Lehmann's bounds on two ¹A₁ levels of BeH₃⁵⁺ (tall pyramid, R = 1.25 bohr)

Two electrons move in the continuum around fixed nuclei: H(1), H(2) and H(3) form an equilateral triangle of side R, and Be is 3R/2 from each of them, where R = 1.25. In atomic units Ĥ = h₁ + h₂ + 1/r₁₂, with h = −∇²/2 − 4/r_Be − 1/r_H(1) − 1/r_H(2) − 1/r_H(3). Energies omit the nuclear repulsion, 3·1/1.25 + 3·4/1.875 = 8.8. The point group is C3v, with Be at (0, 0, 0.74), H(1) at (0.72, 0, −0.99), H(2) at (−0.36, 0.63, −0.99) and H(3) at (−0.36, −0.63, −0.99). In the sector ¹A₁ (totally symmetric), the levels are E₀ ≤ E₁ ≤ …, with each multiplet counted once. Enclose the lowest few together.

Energy bounds are rounded outwards (lower ones and ρ down, upper ones up), and certified gaps are rounded up. The height above E₀ and its percentage come from the printed bounds.

The states of h below −1.25 are counted by the eigenvalues above 1 of its Birman–Schwinger kernel. Expanding that in 2024 Sturmians, with a bound on the rest, shows that eigenvalue number 28 is at most 0.963, so there are only 27: 10×a₁ + 8×e + a₂. Gaussian orbitals |i⟩ approximate those, and 2×e + 3×a₁ more allow for correlation. Bounds on their residuals prove h ≥ Σ eᵢ|i⟩⟨i| − 1.25(1 − P), where P projects on all 34. These are the main ones used below, with their radius about the centre of charge, their mean inverse distance from each kind of centre (which shows where they sit) and their e:

orbital | √⟨r²⟩ | ⟨1/r_Be⟩ | ⟨1/r_H(1)⟩ | e
1a₁ | 0.847 | 3.99 | 0.54 | −9.607
2a₁ | 1.16 | 0.80 | 1.06 | −4.658
3a₁ | 1.81 | 1.06 | 0.42 | −3.174
4a₁ | 1.5 | 0.90 | 0.81 | −3.109
5a₁ | 2.3 | 0.52 | 0.54 | −2.252
6a₁ | 2.7 | 0.50 | 0.54 | −1.750
7a₁ | 3.3 | 0.52 | 0.29 | −1.676

Without repulsion a configuration has its bare energy, the sum of its e. A state with an electron outside P is only known to lie above −9.607 − 1.25 = −10.857, a ceiling on every bound from these orbitals. Bazley's projection restores part of the repulsion: by Cauchy–Schwarz, 1/r₁₂ is at least the operator that is (Q r₁₂ Q)⁻¹ on a set Q of configurations and 0 elsewhere, so that replacement lowers every level.

Alone in Q, a configuration is lifted by 1/⟨r₁₂⟩, which is less than its true ⟨1/r₁₂⟩, while the others stay at their bare energies. The lowest few are:

sector | configuration | bare | ⟨r₁₂⟩ | bare + 1/⟨r₁₂⟩ | ⟨1/r₁₂⟩
¹A₁ | (1a₁)² | −9.607 − 9.607 = −19.214 | 0.5483 | −17.39 | 2.50
¹A₁ | 1a₁ 2a₁ | −9.607 − 4.658 = −14.265 | 1.589 | −13.64 | 0.799
¹A₁ | 1a₁ 3a₁ | −9.607 − 3.174 = −12.781 | 1.337 | −12.03 | 1.04
¹A₁ | 1a₁ 4a₁ | −9.607 − 3.109 = −12.716 | 1.733 | −12.14 | 0.878
¹A₁ | 1a₁ 5a₁ | −9.607 − 2.252 = −11.859 | 2.423 | −11.45 | 0.513
¹A₁ | 1a₁ 6a₁ | −9.607 − 1.750 = −11.357 | 3.013 | −11.03 | 0.497
¹A₁ | 1a₁ 7a₁ | −9.607 − 1.676 = −11.283 | 2.781 | −10.92 | 0.505

That projection supplies a ρ ≤ Eₙ. Take the lowest n Ritz functions ψ of K correlated Gaussians, with upper bounds λ and residuals r = (Ĥ − λ)ψ. If their matrix of (Ĥ − x)(Ĥ − ρ) has k negative eigenvalues, then at least k levels lie between x and ρ, so Eₙ₋ₖ > x. That is Lehmann's bound. Even with half its kinetic energy, h is certified to stay above −19.7. So with T the electrons' kinetic energy and any s > 0, Ĥ + c ≥ (T + s)/2 for c = 39.4 + s/2. Dividing the product by Ĥ + c gives a weighted bound, in which (ρ + c)μ takes the place of ‖r‖² when x is near λ, for a certified μ ≥ 2⟨r|(T + s)⁻¹|r⟩. For comparison, "one by one" estimates the gap from applying that to single functions from the top down, each taking as its ρ the better of the result for the level above and Bazley's bound on it.

¹A₁ has 13·14/2 (a₁⊗a₁) + 10·11/2 (e⊗e) + 1·2/2 (a₂⊗a₂) = 147 configurations. With Q made from the lowest orbitals:

orbitals | size of Q | E₀ ≥ | E₁ ≥ | E₂ ≥
1 | 1 | −17.391 | −14.265 | −12.781
2 | 3 | −17.375 | −13.625 | −12.781
4 | 4 | −17.372 | −13.623 | −12.781
5 | 7 | −17.347 | −13.619 | −12.716
8 | 13 | −17.320 | −13.587 | −12.064
13 | 25 | −17.315 | −13.580 | −12.064
18 | 51 | −17.299 | −13.575 | −12.033
27 | 92 | −17.296 | −13.574 | −12.032
30 | 112 | −17.271 | −13.567 | −12.014
34 | 147 | −17.093 | −13.552 | −11.961

Take n = 2, ρ = −11.961, s = 10 and c = 44.4. In brackets is each Ritz value's gap to its weighted lower bound, with both rounded outwards:

K | λ₀ | λ₁ | seconds
4 | −16.548 (6.854) | −13.219 (7.338) | 0.3
8 | −16.799 (1.145) | −13.445 (3.000) | 0.6
16 | −16.865 (0.149) | −13.510 (0.635) | 1.6
32 | −16.873 (0.024) | −13.526 (0.099) | 5.3
64 | −16.8742 (0.0021) | −13.528 (0.011) | 16
128 | −16.87435 (0.00016) | −13.52898 (0.00097) | 55

At K = 128, the certified gaps compare with the estimates from the matrix's diagonal alone:

level | ‖r‖²/(ρ − λ) | unweighted gap | μ(ρ + c)/(ρ − λ) | weighted gap | one by one
E₀ | 2.24/4.91335 ≈ 0.46 | 0.46 | 2.38×10⁻⁵·32.439/4.91335 ≈ 0.00016 | 0.00016 | 0.00022
E₁ | 1.54/1.56798 ≈ 0.98 | 0.99 | 4.65×10⁻⁵·32.439/1.56798 ≈ 0.00096 | 0.00097 | 0.00096

level | leading configurations (uncertified) | best enclosure | height above E₀
E₀ | (1a₁)² 98% | [−16.87451, −16.87435] | —
E₁ | 1a₁ 2a₁ 96% | [−13.52995, −13.52898] | [3.34440, 3.34553] (±0.017%)